Order of two Bloch levels at Γ in a hexagonal lattice with plane group p31m

A particle in the infinite continuum has H = −∇² + V, with

V = 0.2 C₁ + 0.1 C₂
C₁ = cos x + cos y + cos(x − y)
C₂ = sin(2x − y) − sin(x − 2y) − sin(x + y)

The coordinates are the phases bᵢ·r of the cell's reciprocal basis, so ∇² = ∂x² + ∂x∂y + ∂y², with energies in units of ħ²b₁²/2m. Reciprocal vectors G = (h, j) have integer entries, and |G|² = h² + hj + j².

At Bloch vector k = (0, 0), sector A is even under (x, y) → (−x + y, −x), and odd under (−x, −x + y). Sector B is even under (−x, −x + y) and (y, x). Bound their lowest levels, E_A and E_B, and Δ = E_B − E_A.

Bounds are rounded outwards (lower ones down, upper ones up). Percentages, and bounds on Δ for this V, come from the printed numbers.

Term by term V ≥ −(0.2×3 + 0.1×3) = −0.9, and subdividing the cell proves V ≥ v = −0.337.

Sector A has symmetrized waves of kinetic energy 1, 4, 7, …, of which six are needed.

function | kinetic energy t | mean square
f₁ = sin x − sin y − sin(x − y) | 1 | 3/2
f₂ = sin 2x − sin 2y − sin(2x − 2y) | 4 | 3/2
f₃ = cos(3x − 2y) − cos(3x − y) − cos(2x − 3y) + cos(2x + y) + cos(x − 3y) − cos(x + 2y) | 7 | 3
f₄ = sin(3x − 2y) − sin(3x − y) + sin(2x − 3y) − sin(2x + y) − sin(x − 3y) + sin(x + 2y) | 7 | 3
f₅ = sin 3x − sin 3y − sin(3x − 3y) | 9 | 3/2
f₆ = cos(4x − 3y) − cos(4x − y) − cos(3x − 4y) + cos(3x + y) + cos(x − 4y) − cos(x + 3y) | 13 | 3

C₁f₁ = −f₁ + (1/2) f₂
C₂f₁ = (1/2) f₃
Vf₁ = −0.2 f₁ + 0.1 f₂ + 0.05 f₃
C₁f₂ = (1/2) f₁ − (1/2) f₄ + (1/2) f₅
C₂f₂ = (1/2) f₃ + (1/2) f₆
Vf₂ = 0.1 f₁ + 0.05 f₃ − 0.1 f₄ + 0.1 f₅ + 0.05 f₆

So f₁ has energy θ = 1 − 0.2 = 0.8, and squared couplings (after normalization) w₂ = 0.1² = 0.01 and w₃ = 0.05²×2 = 0.005. Orthogonal to f₁ and f₂, H ≥ t + v ≥ 7 − 0.337 = 6.663. So E = 0.796 is a lower bound if the Schur complement of H − E on f₁ and f₂ is nonnegative. Each other function lowers that by at most the product of its couplings over t + v − E, which leaves 3/2 × [[a, b], [b, c]], with
a = 0.004 − 0.005/5.867 ≥ 0.00314
c = 3.204 − 0.025/5.867 − 0.01/7.867 − 0.005/11.867 ≥ 3.19804
|b| = |0.1 − 0.005/5.867| ≤ 0.09915
As a > 0 and ac ≥ b², E_A ≥ 0.796. From above, f₁ + u f₂ has energy (0.8 + 0.2 u + 4 u²)/(1 + u²), and u = −0.031 gives E_A ≤ 0.7969.

Sector B starts at t = 0, 1, 3, …, of which six are needed.

function | t | mean square
g₁ = 1 | 0 | 1
g₂ = cos x + cos y + cos(x − y) | 1 | 3/2
g₃ = cos(2x − y) + cos(x − 2y) + cos(x + y) | 3 | 3/2
g₄ = sin(2x − y) − sin(x − 2y) − sin(x + y) | 3 | 3/2
g₅ = cos 2x + cos 2y + cos(2x − 2y) | 4 | 3/2
g₆ = sin(3x − 2y) + sin(3x − y) − sin(2x − 3y) − sin(2x + y) − sin(x − 3y) − sin(x + 2y) | 7 | 3

C₁g₁ = g₂
C₂g₁ = g₄
Vg₁ = 0.2 g₂ + 0.1 g₄
C₁g₂ = (3/2) g₁ + g₂ + g₃ + (1/2) g₅
C₂g₂ = (1/2) g₆
Vg₂ = 0.3 g₁ + 0.2 g₂ + 0.2 g₃ + 0.1 g₅ + 0.05 g₆

Here θ = 0, and w₂ = 0.2²×(3/2) = 0.06 and w₄ = 0.1²×(3/2) = 0.015. Keeping g₁ and g₂, with E = −0.0541 below 3 − 0.337:
a = 0.0541 − 0.015/2.7171 ≥ 0.04857
c = 1.88115 − 0.06/2.7171 − 0.015/3.7171 − 0.0075/6.7171 ≥ 1.85391
b = 0.3
As a > 0 and ac ≥ b², E_B ≥ −0.0541. From above, g₁ + u g₂ has energy (0.6 u + 1.8 u²)/(1 + 1.5 u²), and u = −0.16 gives E_B ≤ −0.0480.

So far −0.851 ≤ Δ ≤ −0.844, which already puts B lower. Now let P project on a sector's n functions of least kinetic energy, listed above or not. Ritz's upper bound ignores the rest. Schur's lower bound keeps the couplings to them, but lowers V to −0.337 among them. Aronszajn's lowers W = V + 0.337 ≥ 0 to WP(PWP)⁻¹PW, and also bounds the second level, which Temple's inequality needs.

sector | n | Ritz (upper) | Schur | Aronszajn | Temple | (upper − best lower)/splitting | time
A | 1 | 0.8000 | 0.7956 | 0.7957 | 0.7948 | 0.51% | 4 ms
A | 4 | 0.7961074 | 0.7961052 | 0.7961052 | 0.7961007 | 0.00026% | 3 ms
A | 10 | 0.79610532 | 0.79610531 | 0.79610531 | 0.79610531 | 1.2×10⁻⁶% | 2 ms
B | 1 | 0.000 | −0.086 | −0.070 | −0.084 | 8.2% | 4 ms
B | 4 | −0.05319 | −0.05334 | −0.05334 | −0.05374 | 0.018% | 3 ms
B | 10 | −0.05332591 | −0.05332595 | −0.05332595 | −0.05332626 | 4.7×10⁻⁶% | 3 ms

Hence −0.84943127 ≤ Δ ≤ −0.84943122, and B is lower. Among all the levels at this k (uncertified), E_A is band 2 and E_B is band 1.

First-order perturbation theory gives Δ = −0.8. Second order gives 0.8 − 0.01/3 − 0.005/6 ≈ 0.79583 for A, which is provably too low, by about 0.032% of |Δ|. For B it gives 0 − 0.06/1 − 0.015/3 ≈ −0.06500, which is provably too low, by about 1.4% of |Δ|.

By Hellmann–Feynman, ⟨C⟩ is a level's slope in that term's amplitude. Every term has mean 0 in g₁. The means in the converged states are uncertified, and the last column is proved.

term | mean in f₁ | in state A | in state B | Δ without the term
C₁ | −1 | −1.03 | −0.43 | [−1.01, −1.00]
C₂ | 0 | −0.02 | −0.09 | [−0.846, −0.845]